Five electrons on a sphere around a monopole

Five electrons move on a continuous sphere of radius R = 1.5 bohr, pierced evenly by one flux quantum (all Landau levels, no Zeeman term). In units of R and ħ²/mR², and with kinetic momenta π, H = Σ½πᵢ² + ΣV over ten pairs, with V = 1.5/r along the chord r. E is the lowest level with S = 3/2, L = 3/2.

Bounds are rounded outwards (lower ones down, upper ones up). Gaps come from the printed numbers.

Shells l = 1/2, 3/2, 5/2, 7/2, … have energies 0.25, 1.75, 4.25, 7.75, … This symmetry first occurs in the configuration (1/2)³(3/2)², and has 1, 3, 2, 2, 8, 1, 1, … multiplets at kinetic energies 4.25, 5.75, 6.75, 7.25, 8.25, 8.75, 9.25, … So r ≤ 2 gives E ≥ 4.25 + 10 × 0.75 = 11.75.

In Legendre polynomials 1/r = ΣPₖ and r = 4/3 − (4/5)P₁ − (4/21)P₂ − (4/45)P₃ − … By exchange symmetry and angular momentum J, that state and the first of some other symmetries have these numbers of pairs.
pair | J | ⟨1/r⟩ = ⟨P₀⟩ + ⟨P₁⟩ + … | ⟨r⟩ | S = 3/2, L = 3/2 | S = 3/2, L = 1/2 | S = 3/2, L = 5/2 | S = 1/2, L = 7/2
(1/2)², antisymmetric | 0 | 1 − 1/3 = 2/3 | 8/5 | 3/2 | 3/2 | 3/2 | 3/2
(1/2)², symmetric | 1 | 1 + 1/9 = 10/9 | 56/45 | 3/2 | 3/2 | 3/2 | 3/2
(1/2)(3/2), antisymmetric | 1 | 1 + 0 − 1/5 = 4/5 | 48/35 | 9/4 | 15/8 | 13/8 | 9/8
(1/2)(3/2), antisymmetric | 2 | 1 − 4/15 − 1/25 = 52/75 | 272/175 | 11/4 | 25/8 | 27/8 | 27/8
(1/2)(3/2), symmetric | 1 | 1 − 2/9 + 1/5 = 44/45 | 464/315 | 3/4 | 3/8 | 1/8 | 3/8
(1/2)(3/2), symmetric | 2 | 1 + 2/5 + 1/25 = 36/25 | 176/175 | 1/4 | 5/8 | 7/8 | 9/8
(3/2)², antisymmetric | 0 | 1 − 1/15 + 1/5 − 9/35 = 92/105 | 48/35 | 0 | 1 | 0 | 0
(3/2)², antisymmetric | 2 | 1 − 1/75 − 3/25 − 9/175 = 428/525 | 48/35 | 1 | 0 | 1 | 0
(3/2)², symmetric | 3 | 1 + 1/25 + 1/25 + 9/1225 = 1332/1225 | 1584/1225 | 0 | 0 | 0 | 1
For S = 3/2, L = 3/2, first order is 4.25 + 1.5 × (1.0000 + 1.6667 + 1.8000 + 1.9067 + 0.7333 + 0.3600 + 0.8152), so E ≤ 16.673. Bazley's V ≥ Π(ΠV⁻¹Π)⁻¹Π, with Π projecting on this configuration, puts 1/⟨r⟩ for ⟨1/r⟩, giving 4.25 + 1.5 × (0.9375 + 1.2054 + 1.6406 + 1.7693 + 0.5092 + 0.2486 + 0.7292) ≈ 14.810, but the untouched levels start at 5.75, so only that much is proved.

Projecting V + c on all products under a kinetic cut leaves the others above cut − 10c. For example 1/(V + 0.2) ≈ 0.742 − 0.394P₁ − 0.121P₂ − 0.0582P₃ − … Against Rayleigh–Ritz there, relative to the Coulomb shift 11.8:
cut | multiplets | c | lower | upper | gap | time
8.25 | 8 | 0 | 8.250 | 16.366 | 69% | 0.10 s
9.75 | 18 | 0 | 9.750 | 16.206 | 55% | 0.17 s
12.25 | 49 | 0 | 12.250 | 16.137 | 33% | 0.40 s
14.75 | 113 | 0 | 14.750 | 16.073 | 11% | 0.86 s
18.25 | 241 | 0.2 | 15.844 | 16.051 | 1.8% | 2.9 s
At the last cut c = 0 would give 15.834. Altogether 15.844 ≤ E ≤ 16.051. In the trial state's main configurations, the projected (and trial) state has weight 0.913 (0.871) in (1/2)³(3/2)², 0.039 (0.055) in (1/2)²(3/2)³, 0.017 (0.026) in (1/2)(3/2)⁴, 0.020 (0.026) in (1/2)²(3/2)²(5/2) and 0.003 (0.005) in (1/2)(3/2)³(5/2), and its pairs average P₁ ≈ −0.153 (−0.157), P₂ ≈ −0.073 (−0.080) and P₃ ≈ −0.005 (−0.008).

The same method encloses those other symmetries' lowest levels.
symmetry | first in | first order | lowest level | against E
S = 3/2, L = 1/2 | (1/2)³(3/2)² | 4.25 + 1.5 × (1.0000 + 1.6667 + 1.5000 + 2.1667 + 0.3667 + 0.9000 + 0.8762) ≈ 16.964 | [15.75, 16.25] | order undecided
S = 3/2, L = 5/2 | (1/2)³(3/2)² | 4.25 + 1.5 × (1.0000 + 1.6667 + 1.3000 + 2.3400 + 0.1222 + 1.2600 + 0.8152) ≈ 17.006 | [16.01, 16.31] | order undecided
S = 1/2, L = 7/2 | (1/2)³(3/2)² | 4.25 + 1.5 × (1.0000 + 1.6667 + 0.9000 + 2.3400 + 0.3667 + 1.6200 + 1.0873) ≈ 17.721 | [15.75, 16.76] | order undecided